A ground-state bootstrap for a spin-½ chain with XZX, XX, XZ and ZX terms

Each site n ∈ ℤ has a spin ½, with Pauli matrices Xₙ, Yₙ, Zₙ, and

H = Σₙ [−XₙZₙ₊₁Xₙ₊₂ − 2 XₙXₙ₊₁ − 0.75 (XₙZₙ₊₁ + ZₙXₙ₊₁)].

Without a trial state, bound ⟨XₙXₙ₊₁⟩ and the energy per site, e, in every translation-invariant ground state.

Bounds are rounded outwards (lower ones down, upper ones up). Widths and percentages come from the printed bounds.

A ground state is stationary and no local operator A can lower its energy, so ⟨[H, A]⟩ = 0 and ⟨A†[H, A]⟩ ≥ 0. Here

[H, Xₙ] = 2i(−0.75Xₙ₋₁Yₙ − 0.75YₙXₙ₊₁ − Xₙ₋₁YₙXₙ₊₁),
[H, Yₙ] = 2i(0.75Xₙ₋₁Xₙ − 2Xₙ₋₁Zₙ − 0.75Zₙ₋₁Zₙ + 0.75XₙXₙ₊₁ − 2ZₙXₙ₊₁ − 0.75ZₙZₙ₊₁ − Xₙ₋₂Zₙ₋₁Zₙ + Xₙ₋₁XₙXₙ₊₁ − ZₙZₙ₊₁Xₙ₊₂),
[H, Zₙ] = 2i(2Xₙ₋₁Yₙ + 0.75Zₙ₋₁Yₙ + 2YₙXₙ₊₁ + 0.75YₙZₙ₊₁ + Xₙ₋₂Zₙ₋₁Yₙ + YₙZₙ₊₁Xₙ₊₂).

A semidefinite program over locally translation-invariant density matrices on four spins gives only ⟨XₙXₙ₊₁⟩ ≥ −1. Each line adds one equation, or the real part of one inequality, rescaled and with its strings translated to the origin. It was picked for its gain and brevity, from up to 12 violated ones tried at that step. Its value at the previous optimum and the program's new bound follow. Any last steps that gained almost nothing are left out.
- A = Y₂ + 2iX₁Z₂: ⟨40X₁X₂ + 15X₁Z₂ + 3Z₁X₂ − 16X₁X₃ − 6X₁Z₃ + 14X₁Z₂X₃ − 8X₁Z₃X₄⟩ ≥ 16 (was −56.00), and now ⟨XₙXₙ₊₁⟩ ≥ −0.187.
- A = Y₁X₂ − Y₁Z₂ + 2iZ₁X₂: ⟨29X₁ − 2Z₁ − 52X₁X₂ + 6X₁Z₂ − 22Z₁X₂ + 5X₁X₂X₃ + 3X₁Y₂Y₃ − 4X₁Z₂X₃ + 5X₁Z₂Z₃ − 2Z₁Z₂X₃ + 4X₁Z₂Z₃X₄⟩ ≤ 0 (was 16.93), and now ⟨XₙXₙ₊₁⟩ ≥ −0.107.
- A = X₁Y₂X₃: ⟨2X₁ + 3X₁X₂ − 4X₁Z₂ − 4Z₁X₂ − 3X₁Y₂Y₃X₄⟩ = 0 (was −2.19), and now ⟨XₙXₙ₊₁⟩ ≥ −0.077.
- A = X₁ − 2iY₁Z₂ − 2iZ₁Y₂: ⟨128X₁X₂ + 39X₁Z₂ + 51Z₁X₂ + 128X₁X₃ + 36X₁Z₃ + 24Z₁X₃ − 16X₁X₂Z₃ + 100X₁Z₂X₃ + 32X₁Z₂X₄ + 32X₁Z₃X₄⟩ ≥ 0 (was −95.63), and now ⟨XₙXₙ₊₁⟩ ≥ −0.002.

Starting afresh from ⟨XₙXₙ₊₁⟩ ≤ 1:
- A = Y₁: ⟨3X₁X₂ − 4X₁Z₂ − 4Z₁X₂ − 3Z₁Z₂ + 2X₁X₂X₃ − 2X₁Z₂Z₃ − 2Z₁Z₂X₃⟩ = 0 (was 3.00), and now ⟨XₙXₙ₊₁⟩ ≤ 0.985.

Starting afresh from e ≤ 2.409:
- A = 2Y₂ + iX₁Z₂: ⟨40X₁X₂ + 15X₁Z₂ + 12Z₁X₂ − 16X₁X₃ − 6X₁Z₃ + 26X₁Z₂X₃ − 8X₁Z₃X₄⟩ ≥ 16 (was −65.19), and now e ≤ 0.124.
- A = 2Y₁Y₂ − Z₁Z₂: ⟨40X₁X₂ + 15X₁Z₂ + 15Z₁X₂ + 32X₁X₃ + 6X₁Z₃ + 6Z₁X₃ + 24X₁Z₂X₃ + 8X₁Z₂X₄ + 8X₁Z₃X₄⟩ ≥ 0 (was −32.20), and now e ≤ −0.214.
- A = Z₁ − iY₁X₂: ⟨16X₁X₂ + 3X₁Z₂ + 6Z₁X₂ − 8X₁X₃ − 3Z₁X₃ + 8X₁Z₂X₃ − 4X₁Z₂X₄⟩ ≥ 8 (was 0.23), and now e ≤ −0.414.

The state may be averaged over complex conjugation and over the Pauli strings that commute with H, which settles many equations. With the remaining ones that fit the window (for single strings A within it), and the inequalities of all A on k adjacent spins, the bounds are as follows. Widths are those of e, relative to the estimate |e| ≈ 2.65372 from the trial state below.

spins | k | equations | ⟨XₙXₙ₊₁⟩ | e | width / |e| | time
3 | 1 | 1 | −0.383 to 0.984 | −2.660 to 0.180 | 107% | 0.07 s
4 | 2 | 6 | 0.141 to 0.982 | −2.654 to −0.851 | 68% | 0.2 s
5 | 3 | 28 | 0.765 to 0.982 | −2.654 to −2.032 | 23% | 2 s
6 | 3 | 120 | 0.76545 to 0.982 | −2.654 to −2.032 | 23% | 48 s

A matrix-product state of bond dimension 8 has ⟨XₙXₙ₊₁⟩ = 0.76546 and proves e ≤ −2.65372. On five spins:

conditions | ⟨XₙXₙ₊₁⟩
equations only | −0.854 to 0.982
equations, k = 1 | −0.169 to 0.982
equations, k = 2 | 0.184 to 0.982
equations, k = 3 | 0.765 to 0.982
e ≤ −2.65372 only | 0.7642 to 0.7667
equations, k = 3, e ≤ −2.65372 | 0.76545 to 0.76547

The interval from commutators, of width 0.217, is 87 times wider than the one from the trial energy, of width 0.0025. Without a trial state, the best bounds are 0.76545 ≤ ⟨XₙXₙ₊₁⟩ ≤ 0.982 and −2.654 ≤ e ≤ −2.032. They come from the first table's row for six spins. The programs' certificates are not printed.